Temple–Kato bounds from the top down for a linear rotor in an axial field

(a) A linear rotor has H = L² + V with V = (1/4) cos²θ − (1/2) cos⁴θ, in units of its rotational constant. E₀ < E₁ < … are its levels with L_z = 1. Starting from a crude lower bound on E₂, enclose E₁ and then E₀.
(b) As in (a), with V = 9 cos²θ − (1/2) cos⁴θ.

Bounds are rounded outwards (lower ones down, upper ones up), and energy variances are rounded up. Gaps and percentages come from the rounded numbers as printed.

(a) Writing ψ = f(θ) sin θ e^(iϕ) turns H into −∇² + V on f, where ∇²f = f″ + 3f′ cot θ, with weight sin³θ, and V gains the constant 2. With c = cos θ ∈ [−1, 1] and the constant 2 included, V = −c⁴/2 + c²/4 + 2.

Without V, level n is n(n + 3). Since
  V − 7/4 = −c⁴/2 + c²/4 + 1/4 = (1 − c²)(c²/2 + 1/4) ≥ 0
min–max gives E₂ ≥ 10 + 7/4 = 47/4.

Write η for a state's mean energy and σ² for its variance. For χ = c, (H − 6)χ = c³/4 − c⁵/2. Averaging over the normalized measure, ⟨cⁿ⁺²⟩/⟨cⁿ⟩ = (n + 1)/(n + 5) and odd moments vanish, so ⟨c²⟩ = 1/5, ⟨c⁴⟩ = 3/35, ⟨c⁶⟩ = 1/21, ⟨c⁸⟩ = 1/33 and ⟨c¹⁰⟩ = 3/143. Then
  ‖χ‖² = ⟨c²⟩ = 1/5
  (χ, (H − 6)χ) = ⟨−c⁶/2 + c⁴/4⟩ = −1/42 + 3/140 = −1/420
  ‖(H − 6)χ‖² = ⟨c¹⁰/4 − c⁸/4 + c⁶/16⟩ = 3/572 − 1/132 + 1/336 = 31/48048
so η₁ = 6 + (−1/420)/(1/5) = 503/84 and σ₁² = (31/48048)/(1/5) − (1/84)² < 0.00309. As (H − E₁)(H − 47/4) ≥ 0, E₁ ≥ 503/84 − 0.00309/(47/4 − 503/84) > 5.987558.

Now E₁ ≥ 35/6 serves in Temple's inequality for the lowest level. For f = 1, (H − 2)f = c²/4 − c⁴/2. With the same moments,
  (f, (H − 2)f) = ⟨−c⁴/2 + c²/4⟩ = −3/70 + 1/20 = 1/140
  ‖(H − 2)f‖² = ⟨c⁸/4 − c⁶/4 + c⁴/16⟩ = 1/132 − 1/84 + 3/560 = 19/18480
so η = 2 + 1/140 = 281/140 and σ² = 19/18480 − (1/140)² = 79/80850. Thus E₀ ≥ 281/140 − (79/80850)/(35/6 − 281/140) > 2.006887.

Since E₀ ≤ 281/140, also (H − 281/140)(H − E₁) ≥ 0, and χ gives Kato's E₁ ≤ 503/84 + 0.00309/(503/84 − 281/140) < 5.988872.

So 2.006887 ≤ E₀ ≤ 2.007143, a gap of 0.011% of the height above the bottom of the well (2.26). Numerically (uncertified) E₀ ≈ 2.0070872. On the same scale the lower bound misses it by 0.0089%, and the upper by 0.0025%. The interval 5.987558 ≤ E₁ ≤ 5.988872, around the numerical 5.9879094, is 0.033% of the numerical spacing.

(b) With c = cos θ ∈ [−1, 1] and the constant 2 included, V = −c⁴/2 + 9c² + 2.

Without V, level n is n(n + 3). Since
  V − 2 = 9c² − c⁴/2 = c²(9 − c²/2) ≥ 0
min–max gives E₂ ≥ 10 + 2 = 12.

For χ = c − c³/2, (H − 9)χ = c⁷/4 − 5c⁵ + 7c³/2. Averaging over the normalized measure, ⟨cⁿ⁺²⟩/⟨cⁿ⟩ = (n + 1)/(n + 5) and odd moments vanish, so ⟨c²⟩ = 1/5, ⟨c⁴⟩ = 3/35, ⟨c⁶⟩ = 1/21, ⟨c⁸⟩ = 1/33, ⟨c¹⁰⟩ = 3/143, ⟨c¹²⟩ = 1/65 and ⟨c¹⁴⟩ = 1/85. Then
  ‖χ‖² = ⟨c⁶/4 − c⁴ + c²⟩ = 1/84 − 3/35 + 1/5 = 53/420
  (χ, (H − 9)χ) = ⟨−c¹⁰/8 + 11c⁸/4 − 27c⁶/4 + 7c⁴/2⟩ = −3/1144 + 1/12 − 9/28 + 3/10 = 7121/120120
  ‖(H − 9)χ‖² = ⟨c¹⁴/16 − 5c¹²/2 + 107c¹⁰/4 − 35c⁸ + 49c⁶/4⟩ = 1/1360 − 1/26 + 321/572 − 35/33 + 7/12 = 691/14960
so η₁ = 9 + (7121/120120)/(53/420) = 143543/15158 and σ₁² = (691/14960)/(53/420) − (7121/15158)² < 0.146. As (H − E₁)(H − 12) ≥ 0, E₁ ≥ 143543/15158 − 0.146/(12 − 143543/15158) > 9.4120.

Now E₁ ≥ 28/3 serves in Temple's inequality for the lowest level. For f = 1 − 2c²/3, (H − 3)f = c⁶/3 − 13c⁴/2 + 3c² + 1/3. With the same moments,
  ‖f‖² = ⟨4c⁴/9 − 4c²/3 + 1⟩ = 4/105 − 4/15 + 1 = 27/35
  (f, (H − 3)f) = ⟨−2c⁸/9 + 14c⁶/3 − 17c⁴/2 + 25c²/9 + 1/3⟩ = −2/297 + 2/9 − 51/70 + 5/9 + 1/3 = 7813/20790
  ‖(H − 3)f‖² = ⟨c¹²/9 − 13c¹⁰/3 + 177c⁸/4 − 349c⁶/9 + 14c⁴/3 + 2c² + 1/9⟩ = 1/585 − 1/11 + 59/44 − 349/189 + 2/5 + 2/5 + 1/9 = 15541/49140
so η = 3 + (7813/20790)/(27/35) = 55927/16038 and σ² = (15541/49140)/(27/35) − (7813/16038)² < 0.173. Thus E₀ ≥ 55927/16038 − 0.173/(28/3 − 55927/16038) > 3.4575.

Since E₀ ≤ 55927/16038, also (H − 55927/16038)(H − E₁) ≥ 0, and χ gives Kato's E₁ ≤ 143543/15158 + 0.146/(143543/15158 − 55927/16038) < 9.4942.

So 3.4575 ≤ E₀ ≤ 3.4872, a gap of 0.85% of the height above the bottom of the well. Numerically (uncertified) E₀ ≈ 3.48020. On the same scale the lower bound misses it by 0.65%, and the upper by 0.20%. The interval 9.4120 ≤ E₁ ≤ 9.4942, around the numerical 9.46488, is 1.4% of the numerical spacing.